Order of two Bloch levels at X in a tetragonal lattice with space group P4₂/m

A particle in the infinite continuum has H = −∇² + V, with

V = 2 C₁ − C₂
C₁ = cos x cos z − cos y cos z
C₂ = cos(2x − y) + cos(x + 2y)

The coordinates are the phases bᵢ·r of the cell's reciprocal basis, so ∇² = ∂x² + ∂y² + 1.5∂z², with energies in units of ħ²b₁²/2m. Reciprocal vectors G = (h, j, l) have integer entries, and |G|² = h² + j² + 1.5l².

At Bloch vector k = (1/2, 0, 0), sector A is even under (x, y, z) → (x, y, −z), and odd under (−x, −y, z). Sector B is even under (x, y, −z) and (−x, −y, −z). Bound their lowest levels, E_A and E_B, and Δ = E_B − E_A.

Bounds are rounded outwards (lower ones down, upper ones up), and each term in a sum's upper bound is rounded up. Percentages, and bounds on Δ for this V, come from the printed numbers.

Term by term V ≥ −(2×2 + 1×2) = −6, and subdividing the cell proves V ≥ v = −4.68.

Sector A has symmetrized waves of kinetic energy 0.25, 1.25, 1.25, …, of which nine are needed.

function | kinetic energy t | mean square
f₁ = sin(x/2) | 0.25 | 1/2
f₂ = sin(x/2) cos z | 1.75 | 1/4
f₃ = sin(x/2 + y) cos z | 2.75 | 1/4
f₄ = sin(x/2 − y) cos z | 2.75 | 1/4
f₅ = sin(3x/2 − y) | 3.25 | 1/2
f₆ = sin(3x/2) cos z | 3.75 | 1/4
f₇ = sin(x/2 + 2y) | 4.25 | 1/2
f₈ = sin(3x/2 + 2y) | 6.25 | 1/2
f₉ = sin(5x/2 − y) | 7.25 | 1/2

C₁f₁ = −(1/2) f₂ − (1/2) f₃ − (1/2) f₄ + (1/2) f₆
C₂f₁ = −(1/2) f₅ − (1/2) f₇ + (1/2) f₈ + (1/2) f₉
Vf₁ = −f₂ − f₃ − f₄ + 0.5 f₅ + f₆ + 0.5 f₇ − 0.5 f₈ − 0.5 f₉

So f₁ has energy θ = 0.25, and squared couplings (after normalization) w₂ = 1²/2 = 0.5, w₃ = 1²/2 = 0.5, w₄ = 1²/2 = 0.5, w₅ = 0.5² = 0.25, w₆ = 1²/2 = 0.5, w₇ = 0.5² = 0.25, w₈ = 0.5² = 0.25 and w₉ = 0.5² = 0.25. W = V − v is nonnegative with mean 4.68 in f₁, so Cauchy–Schwarz gives W ≥ |Wf₁⟩⟨Wf₁|/⟨f₁, Wf₁⟩ (Aronszajn). This rank-one term lifts the lowest level of −∇² + v from −4.43 to at least E, for any E between that and the next level, −3.43, at which Σ w/(t + v − E) ≤ 4.68²/(E + 4.43) − 4.68. At E = −3.44 the left side is 0.5/0.51 + 1/1.51 + 0.25/2.01 + 0.5/2.51 + 0.25/3.01 + 0.25/5.01 + 0.25/6.01 ≤ 0.981 + 0.663 + 0.125 + 0.200 + 0.084 + 0.050 + 0.042 = 2.145 and the right is at least 17.443, so E_A ≥ −3.44. V averages 0 in f₂, so f₁ + u f₂ has energy (0.25 − u + 0.875 u²)/(1 + 0.5 u²), and u = 0.56 gives E_A ≤ −0.03.

Sector B starts at t = 0.25, 1.25, 1.25, …, of which nine are needed.

function | t | mean square
g₁ = cos(x/2) | 0.25 | 1/2
g₂ = cos(x/2) cos z | 1.75 | 1/4
g₃ = cos(x/2 + y) cos z | 2.75 | 1/4
g₄ = cos(x/2 − y) cos z | 2.75 | 1/4
g₅ = cos(3x/2 − y) | 3.25 | 1/2
g₆ = cos(3x/2) cos z | 3.75 | 1/4
g₇ = cos(x/2 + 2y) | 4.25 | 1/2
g₈ = cos(3x/2 + 2y) | 6.25 | 1/2
g₉ = cos(5x/2 − y) | 7.25 | 1/2

C₁g₁ = (1/2) g₂ − (1/2) g₃ − (1/2) g₄ + (1/2) g₆
C₂g₁ = (1/2) g₅ + (1/2) g₇ + (1/2) g₈ + (1/2) g₉
Vg₁ = g₂ − g₃ − g₄ − 0.5 g₅ + g₆ − 0.5 g₇ − 0.5 g₈ − 0.5 g₉

Here θ = 0.25, and w₂ = 1²/2 = 0.5, w₃ = 1²/2 = 0.5, w₄ = 1²/2 = 0.5, w₅ = 0.5² = 0.25, w₆ = 1²/2 = 0.5, w₇ = 0.5² = 0.25, w₈ = 0.5² = 0.25 and w₉ = 0.5² = 0.25. Now W has mean 4.68, and E = −3.44 lies between −4.43 and −3.43. The sum is 0.5/0.51 + 1/1.51 + 0.25/2.01 + 0.5/2.51 + 0.25/3.01 + 0.25/5.01 + 0.25/6.01 ≤ 0.981 + 0.663 + 0.125 + 0.200 + 0.084 + 0.050 + 0.042 = 2.145, against 4.68²/0.99 − 4.68 ≥ 17.443, so E_B ≥ −3.44. V averages 0 in g₂, so g₁ + u g₂ has energy (0.25 + u + 0.875 u²)/(1 + 0.5 u²), and u = −0.56 gives E_B ≤ −0.03.

So far −3.41 ≤ Δ ≤ 3.41, which leaves the order open. Now let P project on a sector's n functions of least kinetic energy, listed above or not. Ritz's upper bound ignores the rest. Schur's lower bound keeps the couplings to them, but lowers V to −4.68 among them. Aronszajn's lowers W = V + 4.68 ≥ 0 to WP(PWP)⁻¹PW, and also bounds the second level, which Temple's inequality needs.

sector | n | Ritz (upper) | Schur | Aronszajn | Temple | (upper − best lower)/splitting | time
A | 1 | 0.25 | −3.44 | −3.44 | no bound | 5.1×10⁴% | 4 ms
A | 3 | 0.25 | −3.45 | −3.01 | no bound | 4.5×10⁴% | 5 ms
A | 7 | −0.53 | −2.06 | −1.75 | no bound | 1.7×10⁴% | 5 ms
A | 16 | −0.80 | −1.21 | −1.13 | −3.15 | 4526% | 6 ms
A | 38 | −0.979 | −1.006 | −1.004 | −1.244 | 343% | 9 ms
A | 86 | −0.99727 | −0.99789 | −0.99786 | −1.00953 | 8.1% | 19 ms
A | 192 | −0.9977709 | −0.9977745 | −0.9977744 | −0.9979007 | 0.048% | 73 ms
A | 350 | −0.99777405 | −0.99777409 | −0.99777410 | −0.99777535 | 0.00055% | 0.3 s
B | 1 | 0.25 | −3.44 | −3.44 | no bound | 5.1×10⁴% | 4 ms
B | 3 | 0.25 | −3.48 | −3.02 | no bound | 4.5×10⁴% | 4 ms
B | 7 | −0.59 | −1.94 | −1.66 | no bound | 1.5×10⁴% | 5 ms
B | 16 | −0.80 | −1.21 | −1.12 | −3.25 | 4389% | 5 ms
B | 38 | −0.970 | −1.000 | −0.997 | −1.259 | 370% | 10 ms
B | 86 | −0.98993 | −0.99061 | −0.99058 | −1.00325 | 8.9% | 27 ms
B | 192 | −0.9904814 | −0.9904838 | −0.9904838 | −0.9905698 | 0.033% | 80 ms
B | 350 | −0.99048350 | −0.99048353 | −0.99048353 | −0.99048422 | 0.00041% | 0.2 s

Hence 0.00729052 ≤ Δ ≤ 0.00729059, and A is lower. Among all the levels at this k (uncertified), E_A is band 1 and E_B is band 2.

First-order perturbation theory gives Δ = 0, missing the splitting. Second order gives 0.25 − 0.5/1.5 − 1/2.5 − 0.25/3 − 0.5/3.5 − 0.25/4 − 0.25/6 − 0.25/7 ≈ −0.8494 for A, which is provably too high, by about 2035% of |Δ|. For B it gives 0.25 − 0.5/1.5 − 1/2.5 − 0.25/3 − 0.5/3.5 − 0.25/4 − 0.25/6 − 0.25/7 ≈ −0.8494, which is provably too high, by about 1935% of |Δ|.

With λV in place of V, second order predicts Δ ≈ 0 at every λ.

λ | certified Δ
−1 | [−0.00730, −0.00729]
0.25 | [0.00215, 0.00216]
0.5 | [0.00952, 0.00953]
1 | [0.00729, 0.00730]
2 | [0.000729, 0.000733]
4 | [−0.00011, 0.00013]